Error bounds on the dipole moment μ_z of methyl isothiocyanate

Methyl isothiocyanate, C₂H₃NS, has the SMILES CN=C=S, whose order numbers its heavy atoms. The conformer taken has these (x, y, z) in Å and their images under x → −x: C1 (0, −0.13, 0.99), N2 (0, 0.21, −0.38), C3 (0, 0.25, −1.56), S4 (0, 0.32, −3.13), H on C1 (0.89, −0.71, 1.24), H on C1 (0, 0.78, 1.60). Ĥ is the Coulomb Hamiltonian of 8 electrons (30 more are frozen) in 8 orbitals: 3a″² 14a′² 15a′² 4a″² of Hartree–Fock (RHF) in cc-pVDZ, and the span of their 4 most occupied MP2 natural virtuals. Its rounded integrals define a finite-basis problem, not the continuum one. Energies are in mEh, with totals counted from E(RHF) = −529.456 Eh. The Fock levels are 3a″ −526 (34% on C3), 14a′ −525 (33% on C3), 15a′ −347 (72% on S4), 4a″ −346 (73% on S4), 16a′ 244 (55% on C3), 5a″ 248 (55% on C3), 17a′ 847 and 6a″ 847. Percentages are uncertified weights of orbitals on atoms and, below, of vectors in excitations i → a of the RHF determinant (only the largest are listed).

ψ is the lowest of 900 ¹A′ states (in Cs), and A is the dipole moment μ_z, Σqz over all charges q, about the centre of nuclear charge (in D). Operators are projected on these states. Enclose ⟨A⟩ in ψ from the means E, a and standard deviations σ, Δ of Ĥ, A in trial states φ: configuration interaction truncated by excitation rank. A sharp floor under the second level may be used. Bounds are rounded outwards. Widths are taken from the printed bounds; other table entries, intermediate steps and diagnostics use unrounded values.

As an exception, ratios quoted in the text come from the printed numbers. Bounds on sin θ and the margin after ± are rounded up, and the worst-case cos θ down.

The one-electron matrix of A has the rounded eigenvalues −7.2, −6.87, 0.62, 0.68, 8.22 (×2), 8.5, 8.51, and the frozen electrons add 0.89. Filling the unrounded ones from either end with 4 pairs gives A₋ = −24.7 ≤ A ≤ A₊ = 67.8. Shell by shell, RHF gives 0.892 (frozen electrons) − 2×3.543 (3a″) − 2×3.893 (14a′) + 2×4.514 (15a′) + 2×4.603 (4a″) ≈ 4.25. The determinant's Δ² = 2×4.14² (15a′ → 16a′) + 2×4.11² (4a″ → 5a″) + 2×1.12² (3a″ → 5a″) + 2×1.11² (14a′ → 16a′) + … ≈ 8.55², and its σ² = 296² is 16% 15a′ 4a″ → 16a′ 5a″, 14% 15a′ 4a″ → 17a′ 6a″ and 14% 3a″ 14a′ → 16a′ 5a″. The second ¹A′ level (47% 15a′ → 16a′), rounded down, is β = 226. A verified Cholesky factorization of Ĥ − β plus a rank-one term proves that only ψ lies below it (this step needs the whole matrix, and is not timed below).

Write ψ = φ cos θ + χ sin θ, with χ ⊥ φ. Any admixture of levels above β adds to the spread of φ's energy, so (Temple, Eckart) tan θ ≤ σ/(β − E), which for CISD is 91.85/(226 + 59.4): at worst, sin θ = 0.3064 and cos θ = 0.9519. If B ⪰ 0 has mean b in φ, Cauchy–Schwarz gives ⟨B⟩ ≥ ⟨ψ|B|φ⟩²/b ≥ (b cos θ − Δ sin θ)²/b for a positive bracket (Weinhold). Here a = 4.35 and Δ = 7.547. For B = A + 24.7 the bracket is 29.05×0.9519 − 7.547×0.3064 = 25.34, so ⟨A⟩ ≥ −24.7 + 25.34²/29.05 ≈ −2.6. For B = 67.8 − A the bracket is 63.45×0.9519 − 7.547×0.3064 = 58.09, so ⟨A⟩ ≤ 67.8 − 58.09²/63.45 ≈ 14.7. Without Δ, the bound a ± (A₊ − A₋) sin θ = 4.35 ± 28.4 is 3.3 times as wide.

The same steps for each trial state, with the milliseconds taken to find it, give:
φ | dimension | ms | E | σ | a | Δ | sin θ ≤ | lower | upper
RHF | 1 | <0.1 | 0.0 | 296 | 4.25 | 8.55 | 0.796 | −20.8 | 52.0
CISD | 81 | 0.6 | −59.4 | 91.9 | 4.35 | 7.55 | 0.307 | −2.6 | 14.7
CISDT | 289 | 3 | −62.4 | 55.8 | 4.28 | 7.27 | 0.191 | 0.5 | 9.3
CISDTQ | 611 | 24 | −63.5 | 11.0 | 4.32 | 7.25 | 0.0379 | 3.7 | 5.0
CISDTQ5 | 819 | 57 | −63.5 | 4.73 | 4.31 | 7.24 | 0.0164 | 4.07 | 4.57
CISDTQ56 | 891 | 52 | −63.5 | 0.562 | 4.314 | 7.24 | 0.00195 | 4.285 | 4.343

The RHF value, 4.2524, is first excluded by CISDTQ56, and that proves that correlation in this space raises ⟨A⟩ by 0.032 to 0.091 D. ⟨A⟩ is positive, as CISDT is the first to prove. The width at CISDTQ56 is 94% of 0.0618, the distance from RHF's 4.2524 to the uncertified true 4.3142.

Diagonalization (uncertified) gives E₀ = −63.50 and ⟨A⟩ = 4.3142, and locates the slack. For some of the trial states, the table compares the bound on sin θ that an exact E₀ would allow with the true value, and then shows what the error χ is made of and how much it changes ⟨A⟩:
φ | E − E₀ | Eckart's √((E − E₀)/(β − E₀)) | true sin θ | χ | unsigned cosine of χ and (A − a)φ | linear term, sin 2θ ⟨χ, Aφ⟩ | ⟨A⟩ − a
CISD | 4.1 | 0.12 | 0.051 | 70% triples | 0.048 | −0.037 | −0.033
CISDT | 1.1 | 0.063 | 0.022 | 94% quadruples | 0.088 | 0.028 | 0.032
CISDTQ | 0.030 | 0.011 | 0.0028 | 83% 5-fold excitations | 0.044 | −0.0018 | −0.0017
CISDTQ5 | 0.0049 | 0.0042 | 0.0011 | 98% 6-fold excitations | 0.022 | 0.00034 | 0.00036
CISDTQ56 | 5.2×10⁻⁵ | 0.00043 | 9.2×10⁻⁵ | 87% 7-fold excitations | 0.0014 | −1.9×10⁻⁶ | −1.6×10⁻⁶

At CISDT, the bound on sin θ is 8.7 times the truth: it allows for an error only 290 above E₀, while the root-mean-square excitation is 2580. For CISDT, (A − a)φ is 89% singles and χ mainly quadruples, and taking the two as parallel overstates the linear term 11-fold.

With CISDTQ56's sin θ ≤ 0.00195, other observables are bounded too:
observable | range | RHF | a | Δ | lower | upper
inverse-distance sum at N2, Σ1/r over the active electrons, with r measured from the N2 nucleus (in a₀⁻¹) | [1.5, 4.87] | 3.328 | 3.3311 | 0.433 | 3.3294 | 3.3329
electron repulsion, Σ1/r_ij over pairs of the 8 active electrons (in Eh) | [7.72, 12.61] | 8.0204 | 7.9445 | 0.283 | 7.9433 | 7.9456

Varying C1–N2 (moving its two sides rigidly), with new orbitals, CISDTQ56 gives:
C1–N2 | β − E | σ | sin θ ≤ | range | a | Δ | lower | upper
1.20 Å | 273 | 0.543 | 0.00200 | [−25.6, 69.1] | 3.522 | 7.69 | 3.491 | 3.553
1.41 Å | 290 | 0.562 | 0.00195 | [−24.7, 67.8] | 4.314 | 7.24 | 4.285 | 4.343
1.60 Å | 303 | 0.727 | 0.00241 | [−24.7, 63.3] | 5.418 | 6.98 | 5.384 | 5.453
1.90 Å | 317 | 0.952 | 0.00301 | [−23.9, 58.9] | 7.571 | 6.74 | 7.529 | 7.612
2.30 Å | 326 | 1.02 | 0.00315 | [−21.5, 60.4] | 10.750 | 6.66 | 10.707 | 10.793

So ⟨A⟩ rises at each step from 1.20 Å to 2.30 Å.